Bounds without integrals for a quartic potential in two dimensions

(a) A particle in two dimensions has H = −∇² + V with V = r⁴/4 (ħ²/2m = 1). E₀ is its lowest energy. Enclose E₀ between the extremes of local energies.
(b) E₀ is its lowest energy with angular momentum ℓ = 3. The rest is as in (a).

Bounds are rounded outwards (lower ones down, upper ones up). Gaps and percentages come from the rounded numbers as printed.

(a) The ground state has no node, so work among radial states. Here ∇²ψ = ψ″ + ψ′/r, with weight r.

The positive function φ = exp(−∫W dr) has the local energy U = Hφ/φ = V + div W − W², where div W = W′ + W/r. Barta's inequality gives E₀ ≥ inf U. If φ has finite energy, its energy is an average of U, so E₀ ≤ sup U too.

With W = br² + ar, U = (1/4 − b²)r⁴ − 2abr³ − a²r² + 3br + 2a, and inf U is largest near a = 0.681 and b = 0.177. For W = 7r²/40 + 7r/10,
  div W = 21r/40 + 7/5 and W² = 49r⁴/1600 + 49r³/200 + 49r²/100
  U = 351r⁴/1600 − 49r³/200 − 49r²/100 + 21r/40 + 7/5
  U − 67/50 = r(r − 4/3)²(351r/1600 + 17/50) + (2/75)(r − 3/2)² + r/1800 ≥ 0
so E₀ ≥ 67/50 = 1.34.

The same form can make sup U small instead. For W = r²/2 + r/3,
  div W = 3r/2 + 2/3 and W² = r⁴/4 + r³/3 + r²/9
  U = −r³/3 − r²/9 + 3r/2 + 2/3
  7/4 − U = r³/3 + r²/9 − 3r/2 + 13/12 = (r − 1)²(r/3 + 1/12) + (25/36)(r − 6/5)² ≥ 0
so E₀ ≤ 7/4 = 1.75. Here φ = e^(−r³/6 − r²/6) decays.

With W = kr² + br + a, U = (1/4 − k²)r⁴ − 2bkr³ − (2ak + b²)r² + (3k − 2ab)r + 2b − a² + a/r, and inf U is largest near a = 0.0774, b = 0.486 and k = 0.304. For W = 7r²/25 + 13r/25 + 3/50,
  div W = 21r/25 + 26/25 + 3/(50r) and W² = 49r⁴/625 + 182r³/625 + 38r²/125 + 39r/625 + 9/2500
  U = 429r⁴/2500 − 182r³/625 − 38r²/125 + 486r/625 + 2591/2500 + 3/(50r)
  r(U − 57/40) = 429r⁵/2500 − 182r⁴/625 − 38r³/125 + 486r²/625 − 1943r/5000 + 3/50 = (r − 4/3)²[(r − 1/3)²(429r/2500 + 351/1250) + 41r/240000 + 51/20000] + 631r³/240000 + 23r²/180000 ≥ 0
so E₀ ≥ 57/40 > 1.42.

So 1.42 ≤ E₀ ≤ 1.75, a gap of 22% of the zero-point energy. Numerically (uncertified) E₀ ≈ 1.477. On the same scale the lower bounds 1.34 and 1.42 miss it by 9.3% and 3.9%, and the upper by 18%.

(b) Writing ψ = r³e^(3iθ)f(r) makes f a radial function in 8 dimensions, with ∇²f = f″ + 7f′/r and weight r⁷.

The positive function φ = exp(−∫W dr) has the local energy U = Hφ/φ = V + div W − W², where div W = W′ + 7W/r.

With W = br² + a, U = (1/4 − b²)r⁴ − 2abr² + 9br − a² + 7a/r, and inf U is largest near a = 0.778 and b = 0.493. For W = 49r²/100 + 4/5,
  div W = 441r/100 + 28/(5r) and W² = 2401r⁴/10000 + 98r²/125 + 16/25
  U = 99r⁴/10000 − 98r²/125 + 441r/100 − 16/25 + 28/(5r)
  r(U − 159/20) = 99r⁵/10000 − 98r³/125 + 441r²/100 − 859r/100 + 28/5 = (r − 5/3)²[(r − 4)²(99r/10000 + 561/5000) + 377r/10000 + 6767/40000] + (1/64)(r − 3)² + r/3600 + 1/360 ≥ 0
so E₀ ≥ 159/20 = 7.95.

The same form can make sup U small instead. For W = 3r²/4 − 1/12,
  div W = 27r/4 − 7/(12r) and W² = 9r⁴/16 − r²/8 + 1/144
  U = −5r⁴/16 + r²/8 + 27r/4 − 1/144 − 7/(12r)
  r(9 − U) = 5r⁵/16 − r³/8 − 27r²/4 + 1297r/144 + 7/12 = r(r − 9/5)²(5r²/16 + 9r/8 + 233/80) + (9/100)(r − 5/2)² + 23r/1125 + 1/48 ≥ 0
so E₀ ≤ 9. Here φ = e^(r/12 − r³/4) decays.

So 7.95 ≤ E₀ ≤ 9.00, a gap of 13% of the height above the bottom of the well. Numerically (uncertified) E₀ ≈ 8.091. On the same scale the lower bound misses it by 1.7%, and the upper by 11%.